A gap by homotopy, when a simple bound is too crude: 8 electrons in 6 orbitals of [CH₃O···H···H]⁻ with H1 1.08 Å from O and 1.17 Å from H7

The reacting complex [CH₃O···H···H]⁻, with H1 1.08 Å from O and 1.17 Å from H7, in a straight line. Bond lengths in Å: O–C 1.41. We keep 8 electrons in 6 localized RHF/cc-pVDZ orbitals, and freeze the other 12. Filled in the mean field: 1 = σ(O–C), 2 = σ(H1–O), 3 = p(O), 4 = σ(H1–H7). Empty: 5 = σ*(O–C), 6 = σ*(O–H1–H7).
H = Σ h_pq E_pq + ½ Σ (pq|rs) (E_pq E_rs − δ_qr E_ps), where E_pq = a†_p↑ a_q↑ + a†_p↓ a_q↓. It is defined by these rounded integrals, in millihartree, with h_pq = h_qp and (pq|rs) = (qp|rs) = (rs|pq). Any others are small, and are set to zero.
h11 = −4161, h22 = −4422, h33 = −3889, h44 = −2166, h55 = −2937, h66 = −2719, h12 = −315, h14 = 10, h15 = −720, h16 = −10, h24 = −75, h25 = −67, h26 = −496, h45 = 16, h46 = 404, h56 = 39
(11|11) = 794, (11|22) = 562, (11|33) = 614, (11|44) = 223, (11|55) = 694, (11|66) = 411, (22|22) = 858, (22|33) = 658, (22|44) = 314, (22|55) = 521, (22|66) = 636, (33|33) = 742, (33|44) = 242, (33|55) = 560, (33|66) = 475, (44|44) = 522, (44|55) = 213, (44|66) = 429, (55|55) = 666, (55|66) = 386, (66|66) = 638
(12|12) = 35, (13|13) = 50, (14|14) = 2, (15|15) = 182, (16|16) = 14, (23|23) = 63, (24|24) = 12, (25|25) = 27, (26|26) = 144, (34|34) = 1, (35|35) = 26, (36|36) = 17, (45|45) = 2, (46|46) = 79, (56|56) = 13
(11|12) = 44, (11|14) = 7, (11|15) = 81, (11|16) = −7, (11|24) = −18, (11|25) = 36, (11|26) = 119, (11|45) = −11, (11|46) = −64, (11|56) = −16, (22|12) = 31, (22|14) = −10, (22|15) = 157, (22|16) = 15, (22|24) = −2, (22|25) = 10, (22|26) = 112, (22|45) = −4, (22|46) = −111, (22|56) = −12, (33|12) = 24, (33|14) = 1, (33|15) = 167, (33|16) = −10, (33|24) = −19, (33|25) = 8, (33|26) = 148, (33|45) = −5, (33|46) = −76, (33|56) = −22, (44|12) = 1, (44|14) = −10, (44|15) = 22, (44|16) = 13, (44|24) = 14, (44|25) = −3, (44|26) = −61, (44|45) = 18, (44|46) = 57, (44|56) = 9, (55|12) = 28, (55|14) = 7, (55|15) = 43, (55|16) = −8, (55|24) = −16, (55|25) = 25, (55|26) = 112, (55|45) = −11, (55|46) = −58, (55|56) = −19, (66|12) = 6, (66|14) = −12, (66|15) = 98, (66|16) = 18, (66|24) = 26, (66|25) = −1, (66|26) = −23, (66|45) = 7, (66|46) = −74, (66|56) = −8
(12|14) = −3, (12|15) = 12, (12|16) = 15, (12|24) = −3, (12|25) = 26, (12|26) = 12, (12|45) = −3, (12|46) = −1, (12|56) = 15, (13|23) = 26, (13|34) = −1, (13|35) = 28, (13|36) = 8, (14|15) = −4, (14|16) = −4, (14|24) = −2, (14|25) = −2, (14|26) = 5, (14|46) = 2, (14|56) = −3, (15|16) = −5, (15|24) = −10, (15|26) = 63, (15|45) = 4, (15|46) = −21, (15|56) = −8, (16|24) = 4, (16|25) = 13, (16|26) = −13, (16|45) = −2, (16|46) = −4, (16|56) = 11, (23|34) = −4, (23|35) = 13, (23|36) = 26, (24|25) = −2, (24|26) = −35, (24|46) = −15, (24|56) = 1, (25|26) = 4, (25|45) = −4, (25|46) = −1, (25|56) = 15, (26|45) = −4, (26|46) = 2, (26|56) = −9, (34|35) = −1, (34|36) = −4, (35|36) = 5, (45|46) = 7, (45|56) = −2, (46|56) = 6

The aim is a proved window on the lowest singlet level of one symmetry, starting from an operator below H whose levels can be written down. The exact low levels and their states were computed first, by diagonalization. No proof relies on them, but they were used to pose the problem, and help to choose the symmetry, where to start, which bounds to try or keep and when to stop. A ket such as |222ud0⟩ is the normalized, spin-adapted configuration with those occupations n1, n2, …, where u and d are single electrons that raise and lower the running spin by ½ (Condon–Shortley phases, creators in orbital order). Numbers are shown rounded, so 0.00 need not be exactly zero, and bounds are rounded outwards. Any number whose inputs aren't all shown comes from unrounded values, and a list of the lowest or largest may stop within a tie.

Setting up
Every term of H conserves the parity of n3. E₁ ≤ E₂ ≤ … are the levels of H on the 65 singlet configurations of 8 electrons with n3 even.
Measure energies from ⟨222200|H|222200⟩ = −16234. The mean field of |222200⟩, F_pq = h_pq + Σ_r n_r [(pq|rr) − ½(pr|rq)], has F11 = −656, F22 = −606, F33 = −233, F44 = −101, F55 = 802, F66 = 929, F12 = −214, F24 = −130 and F56 = −54, with the rest at most 7 in size.
The lowest diagonal energies:
  |222200⟩ at 0
  ⟨222ud0|H|222ud0⟩ = F55 − F44 − (44|55) + 2(45|45) = 802 + 101 − 213 + 2·2 = 694 (σ(H1–H7) → σ*(O–C))
  ⟨222u0d|H|222u0d⟩ = F66 − F44 − (44|66) + 2(46|46) = 929 + 101 − 429 + 2·79 = 759 (σ(H1–H7) → σ*(O–H1–H7))
  ⟨2u22d0|H|2u22d0⟩ = F55 − F22 − (22|55) + 2(25|25) = 802 + 606 − 521 + 2·27 = 941 (σ(H1–O) → σ*(O–C))

A trial state for E₁
Let ψ be the normalized lowest state in a trial space of selected configurations, with the mean μ (an upper bound), the residual r = (H − μ)ψ and the variance σ² = |r|². Select |222200⟩. Then μ = 0.0 and σ² = 77600. Adding a configuration f, with residual r and Δ = H_ff − μ, should lower μ by the second-order gain √(Δ²/4 + r²) − Δ/2 ≈ r²/Δ. Each addition cancels its share of σ², but brings new residuals.
Candidates to add:
  |222002⟩ (σ(H1–H7)² → σ*(O–H1–H7)²): r = 79, Δ = 1662, gain 3.7, share 8%
  |202202⟩ (σ(H1–O)² → σ*(O–H1–H7)²): r = 144, Δ = 2310, gain 8.9, share 27%
  |u22udd⟩: r = 33, Δ = 1750.5, gain 0.62, share 1%
  |uu22dd⟩ (σ(O–C) σ(H1–O) → σ*(O–C) σ*(O–H1–H7)): r = −86.6, Δ = 2181.5, gain 3.4, share 10%
  |ud22ud⟩: r = −76, Δ = 1910.5, gain 3.0, share 7%
  |022220⟩ (σ(O–C)² → σ*(O–C)²): r = 182, Δ = 1964, gain 17, share 43%
Add all but |u22udd⟩ and |uu22dd⟩, the best four of these for μ. Then μ = −31.66 and σ² = 10300. Choosing by gain gives μ = −31.3, σ² = 10800. If the first level is E and the second is at least β > μ, then ⟨(H − E)(H − β)⟩ ≥ 0 gives Temple's bound E ≥ μ − σ²/(β − μ), whose last term is the loss.

Dropping every square
For any occupations ν, put ρ_pp = n_p − ν_p and, for p < q, ρ_pq = E_pq + E_qp. With a and b running over these pairs, H = c + Σ u_a ρ_a + W, where W = ½ Σ (a|b) ρ_a ρ_b and u_pq = h_pq + Σ_r [ν_r (pq|rr) − ½(pr|rq)]. Any part of W with a positive definite matrix is a sum of squares and can be dropped, as in Onsager's argument.
Take ν from |222200⟩, so that u_pq = F_pq + ½ Σ_r (ν_r − 1)(pr|rq):
  u11 = −656 + ½(794 + 35 + 50 + 2 − 182 − 14) = −313.5
  u22 = −606 + ½(35 + 858 + 63 + 12 − 27 − 144) = −207.5
  u33 = −233 + ½(50 + 63 + 742 + 1 − 26 − 17) = 173.5
  u44 = −101 + ½(2 + 12 + 1 + 522 − 2 − 79) = 127
  u55 = 802 + ½(182 + 27 + 26 + 2 − 666 − 13) = 581
  u66 = 929 + ½(14 + 144 + 17 + 79 − 13 − 638) = 730.5
  u12 = −214 + ½(44 + 31 + 26 − 2 + 13) = −158
  u15 = −1 + ½(81 + 26 + 28 − 43 − 11) = 39.5
  u26 = 2 + ½(15 + 112 + 26 − 15 − 15 + 23) = 75
  u46 = 2 + ½(−4 − 35 − 4 + 57 + 2 + 74) = 47
  u14 = −10.5, u16 = −0.5, u24 = −126.5, u25 = 9.5, u45 = 9, u56 = −35
There W has the mean ½ Σ (pq|pq)⟨ρ_pq²⟩ = 182 + 14 + 27 + 144 + 26 + 17 + 2 + 79 = 491, so c = −491. The rounded matrix (a|b) is positive definite, by an exact check, once 0.5 is added to each (pq|pq) with p < q. As ρ_pq² ≤ 4, this shows that W ≥ −½·0.5·4·15 = −15. That leaves the one-electron operator −65 + Σ u_pq E_pq. Rotating the orbitals within each symmetry to diagonalize u turns its diagonal into −443.6, −133.2, 173.5, 172.4, 575.9 and 746.0. The lowest fillings in this sector:
  222200, one singlet: −65 − 2·443.6 − 2·133.2 + 2·173.5 + 2·172.45 = −526.7
  222110, one singlet: −526.7 − 172.45 + 575.86 = −123.3
  222101, one singlet: −526.71 − 172.45 + 746.0 = 46.8
  212210, one singlet: −526.7 + 133.18 + 575.86 = 182.3
  220220, one singlet: −526.7 − 2·173.5 + 2·575.86 = 278.0
  222020, one singlet: −526.7 − 2·172.45 + 2·575.86 = 280.1
So E₁ ≥ −527, E₂ ≥ −124, E₄ ≥ 182 and E₅ ≥ 278. With β = −124, which isn't above μ, there's no bound yet.

Putting the squares back gradually
Call that one-electron operator B. As V = H − B ≥ 0, every level of H(s) = B + sV rises with s. So start from a level of B that is high enough, and raise s, so that the level below rises towards it. A lower bound on that level there holds for all larger s, which leaves one level fewer to follow (Goerisch's and Plum's homotopy).
The eigenvalues θ₁ ≤ θ₂ ≤ … of H in a trial space of selected configurations (Ritz values) bound the levels from above. Their unit vectors φ_k, with the largest coefficient positive, have residuals r_k = (H − θ_k)φ_k outside that space. Lehmann's bound is Temple's for m states at once. If level m + 1 is at least β > θ_m, then levels 1 to m are at least the eigenvalues, in order, of the matrix L_kl = θ_k δ_kl − r_k·r_l/√((β − θ_k)(β − θ_l)). For every s, select the 53 configurations with at most three electrons moved from |222200⟩. Each bound is L's top eigenvalue. At each stage, scan all the remaining s up to 1, in steps of 0.02, and take the one with the highest bound plus 15s, which favours long steps. The rows show that s, up to two others near it and the one nearest the estimate. The homotopy was run from each of B's levels 3 to 8, in each of two trial spaces. The run below was picked, among those of at most four stages that raise s at least twice, for a wide gap at a low cost. A run with more stages reached β = 325 (computed).
At s = 0, θ₄ = 182 belongs to 0.68|2u22d0⟩ − 0.61|u222d0⟩ + …, in which ⟨V⟩ = 683. So it should reach β = 278 near s = 96/683 = 0.14. From the scan:
  s = 0.08: θ₄ = 236.4, L44 = 236.4 − 1.18/41.6 = 236.4, level 4 ≥ 236
  s = 0.14: θ₄ = 276.3, L44 = 276.31 − 3.08/1.69 = 274.5, level 4 ≥ 274
  s = 0.16: θ₄ = 289.5, too far
Take s = 0.14, so E₄ ≥ 274.
At s = 0.14, θ₃ = 148 belongs to 0.91|222u0d⟩ − 0.33|2u220d⟩ + …, in which ⟨V⟩ = 697. So it should reach β = 274 near s = 0.14 + 126/697 = 0.32. From the scan:
  s = 0.2: θ₃ = 188.8, L33 = 188.8 − 15.5/85.2 = 188.6, level 3 ≥ 188
  s = 0.3: θ₃ = 255.4, L33 = 255.4 − 39.0/18.6 = 253.3, level 3 ≥ 253
  s = 0.32: θ₃ = 268.4, L33 = 268.4 − 46.8/5.60 = 260.0, level 3 ≥ 260
Take s = 0.32, so E₃ ≥ 260.
At s = 0.32, θ₂ = 101 belongs to 0.88|222ud0⟩ − 0.36|2u22d0⟩ + …, in which ⟨V⟩ = 673. So it should reach β = 260 near s = 0.32 + 159/673 = 0.56. From the scan:
  s = 0.52: θ₂ = 233.1, L22 = 233.05 − 111/26.95 = 228.9, level 2 ≥ 228
  s = 0.54: θ₂ = 245.9, L22 = 245.9 − 123/14.1 = 237.2, level 2 ≥ 237
  s = 0.56: θ₂ = 258.7, L22 = 258.67 − 136/1.33 = 156.4, level 2 ≥ 156
  s = 0.58: θ₂ = 271.4, too far
Take s = 0.54, so E₂ ≥ 237.

Closing the window on E₁
With β = 237, E₁ ≥ −31.66 − 10330/268.7 = −70.2. From here, aim for a window of at most 2 on E₁.

Improving the trial state for E₁
The largest |r| are 61 on |uu22dd⟩, 35 on |ud2202⟩ and 28 on |u22udd⟩. Totals above each cut:
  above 20: eight configurations, gain 4.0, share 83%
  above 10: 15 configurations, gain 4.6, share 95%
  above 5: 23 configurations, gain 4.9, share 99%
  above 2: 30 configurations, gain 4.9, share 99.7%
This step's goal is to bring the window on E₁ below 1.8. Of the cuts on |r| that were tried (50, 30, 20, 10 and 5), take the highest that meets the goal. Add all above 5, and then any whose new residuals are above it, which takes the trial space from five to 29 configurations. Then μ = −36.91 and σ² = 226. So E₁ ≥ −36.9099 − 226/274 = −37.74.

Result
So E₁ lies in [−37.74, −36.9], a window of 0.84. Diagonalization gives E₁ = −37.018 and E₂ = 527 (computed).

A second case: 8 electrons in a triplet, with the same Hamiltonian

The aim is a proved window on the lowest triplet level of one symmetry, starting from an operator below H whose levels can be written down. Again the exact levels and states were used to pose the problem, and help to choose the symmetry, where to start, which bounds to try or keep and when to stop.

Setting up
Every term of H conserves the parity of n3. E₁ ≤ E₂ ≤ … are the levels of H on the 50 triplet configurations of 8 electrons with n3 odd.
Measure energies from ⟨22u2u0|H|22u2u0⟩ = −15759. The mean field of |22u2u0⟩ has F11 = −642, F22 = −725, F33 = −57, F44 = −130.5, F55 = 588, F66 = 842, F12 = −197, F15 = −132.5, F24 = −127, F25 = 11, F26 = −28.5, F46 = 19 and F56 = −39, with the rest at most 7 in size.
The lowest diagonal energies:
  |22u2u0⟩ at 0
  ⟨22u20u|H|22u20u⟩ = F66 − F55 + ½(55|55) − (55|66) + ½(35|35) − ½(36|36) + ½(56|56) = 842 − 588 + ½·666 − 386 + ½·26 − ½·17 + ½·13 = 212 (σ*(O–C) → σ*(O–H1–H7))
  ⟨22uduu|H|22uduu⟩ = F66 − F44 − (44|66) + 1.5(34|34) + ½(35|35) + ½(46|46) − ½(56|56) = 842 + 130.5 − 429 + 1.5 + ½·26 + ½·79 − ½·13 = 591 (σ(H1–H7) → σ*(O–H1–H7))
  |22uudu⟩ at 594

A trial state for E₁
Select |22u2u0⟩. Then μ = 0.0 and σ² = 51100.
Candidates to add:
  |22u20u⟩: r = −32, Δ = 212, gain 4.7, share 2%
  |22u0u2⟩ (σ(H1–H7)² → σ*(O–H1–H7)²): r = 79, Δ = 1547, gain 4.0, share 12%
  |2ud2uu⟩: r = −53, Δ = 1104, gain 2.5, share 5.5%
  |20u2u2⟩ (σ(H1–O)² → σ*(O–H1–H7)²): r = 144, Δ = 2374, gain 8.7, share 41%
  |u2u220⟩ (σ(O–C) → σ*(O–C)): r = −97, Δ = 948, gain 9.8, share 18%
  |uuu22d⟩: r = −58, Δ = 2060, gain 1.6, share 7%
  |udu22u⟩: r = 54, Δ = 2032.5, gain 1.4, share 6%
Add all but |uuu22d⟩ and |udu22u⟩, the best five of these for μ. Then μ = −28.1 and σ² = 14300. Choosing by share gives μ = −24.5, σ² = 10300.

Dropping every square
Take ν from |22u2u0⟩, so that u_pq = F_pq + ½ Σ_r (ν_r − 1)(pr|rq):
  u11 = −642 + ½(794 + 35 + 2 − 14) = −233.5
  u22 = −725 + ½(35 + 858 + 12 − 144) = −344.5
  u33 = −57 + ½(50 + 63 + 1 − 17) = −8.5
  u44 = −130.5 + ½(2 + 12 + 522 − 79) = 98
  u55 = 588 + ½(182 + 27 + 2 − 13) = 687
  u66 = 842 + ½(14 + 144 + 79 − 638) = 641.5
  u12 = −197 + ½(44 + 31 − 2 + 13) = −154
  u15 = −132.5 + ½(81 + 26 − 11) = −84.5
  u26 = −28.5 + ½(15 + 112 − 15 + 23) = 39
  u46 = 19 + ½(−4 − 35 + 57 + 74) = 65
  u14 = −4.5, u16 = 1.5, u24 = −123.5, u25 = 26.5, u45 = 3, u56 = −32
There W has the mean ½ Σ (pq|pq)⟨ρ_pq²⟩ = ½·50 + ½·182 + 14 + ½·63 + ½·27 + 144 + ½ + ½·17 + ½·2 + 79 + ½·13 = 414.5, so c = −414.5. The rounded matrix (a|b) is positive definite, by an exact check, once 0.5 is added to each (pq|pq) with p < q. As ρ_pq² ≤ 4, this shows that W ≥ −½·0.5·4·15 = −15. That leaves the one-electron operator −148 + Σ u_pq E_pq. Rotating the orbitals within each symmetry to diagonalize u turns its diagonal into −152.0, −474.2, −8.5, 128.5, 711.3 and 634.9. The lowest fillings in this sector:
  221201, one triplet: −148 − 2·152.0 − 2·474.2 − 8.5 + 2·128.5 + 634.9 = −517.0
  221210, one triplet: −517.0 + 711.33 − 634.85 = −440.5
  221102, one triplet: −517.0 − 128.54 + 634.85 = −10.7
  221111, three triplets: −517.0 − 128.5 + 711.3 = 65.8
  221120, one triplet: −517.01 − 128.54 + 2·711.327 − 634.85 = 142.25
  121202, one triplet: −517.01 + 152.0 + 634.9 = 269.9
So E₁ ≥ −518, E₂ ≥ −441, E₆ ≥ 65 and E₇ ≥ 142. With β = −441, which isn't above μ, there's no bound yet.

Putting the squares back gradually
For every s, select the 41 configurations with at most two electrons moved from |22u2u0⟩. The homotopy was run from each of B's levels 3 to 8. The run below was picked, among those of at most four stages that raise s at least twice, for a wide gap at a low cost.
At s = 0, θ₆ = 66 belongs to 0.60|22uudu⟩ − 0.54|22uduu⟩ + …, in which ⟨V⟩ = 632. So it should reach β = 142 near s = 76/632 = 0.12. From the scan:
  s = 0: θ₆ = 66.1, L66 = 66.05 − 396/75.95 = 60.8, the other entries lift the top eigenvalue to 64.6, level 6 ≥ 64
  s = 0.08: θ₆ = 124.2, L66 = 124.23 − 164.9/17.77 = 114.95, the other entries lift the top eigenvalue to 115.1, level 6 ≥ 115
  s = 0.1: θ₆ = 139.0, L66 = 139.03 − 175.7/2.97 = 79.9, the other entries lift the top eigenvalue to 113.1, level 6 ≥ 113
  s = 0.12: θ₆ = 153.9, too far
Take s = 0.08, so E₆ ≥ 115. There θ₅ = 113.5 leaves no room for another step, but the same matrix gives E₅ ≥ 105. There θ₄ = 105.3 leaves no room for another step, but the same matrix gives E₄ ≥ 101.
At s = 0.08, θ₃ = 46 belongs to 0.65|22uu02⟩ + 0.50|22uuud⟩ + …, in which ⟨V⟩ = 673. So it should reach β = 101 near s = 0.08 + 55/673 = 0.16. From the scan:
  s = 0.08: θ₃ = 46.3, L33 = 46.32 − 52.3/54.7 = 45.4, level 3 ≥ 45
  s = 0.14: θ₃ = 85.0, L33 = 85.0 − 225/16.0 = 70.9, level 3 ≥ 70
  s = 0.16: θ₃ = 97.2, L33 = 97.246 − 311.6/3.754 = 14.2, level 3 ≥ 14
Take s = 0.14, so E₃ ≥ 70.
At s = 0.14, θ₂ = −365 belongs to 0.74|22u2u0⟩ − 0.65|22u20u⟩ + …, in which ⟨V⟩ = 569. So it should reach β = 70 near s = 0.14 + 435/569 = 0.90. From the scan:
  s = 0.66: θ₂ = −37.7, L22 = −37.7 − 462/108 = −42.0, level 2 ≥ −42
  s = 0.72: θ₂ = 0.4, L22 = 0.4 − 598/69.6 = −8.2, level 2 ≥ −9
  s = 0.78: θ₂ = 38.2, L22 = 38.2 − 764/31.8 = 14.2, level 2 ≥ 14
  s = 0.9: θ₂ = 112.8, too far
Take s = 0.78, so E₂ ≥ 14.

Closing the window on E₁
With β = 14, E₁ ≥ −28.1 − 14340/42.1 = −369. From here, aim for a window of at most 1 on E₁.

Improving the trial state for E₁
The largest |r| are 51 on |uuu22d⟩, 47 on |2uu220⟩ and 44 on |udu22u⟩. Totals above each cut:
  above 20: 10 configurations, gain 7.8, share 85%
  above 10: 17 configurations, gain 8.8, share 96%
  above 5: 26 configurations, gain 9.2, share 99.4%
  above 1: 37 configurations, gain 9.3, share 99.98%
This step's goal is to bring the window on E₁ below 0.92. Of the cuts on |r| that were tried (50, 30, 20, 10, 5 and 3), take the highest that meets the goal. Add all above 3, and then any whose new residuals are above it, which takes the trial space from six to 43 configurations. Then μ = −37.751 and σ² = 17.1. So E₁ ≥ −37.751 − 17.06/51.8 = −38.081.

Result
So E₁ lies in [−38.081, −37.751], a window of 0.33. Diagonalization gives E₁ = −37.7586 and E₂ = 174 (computed).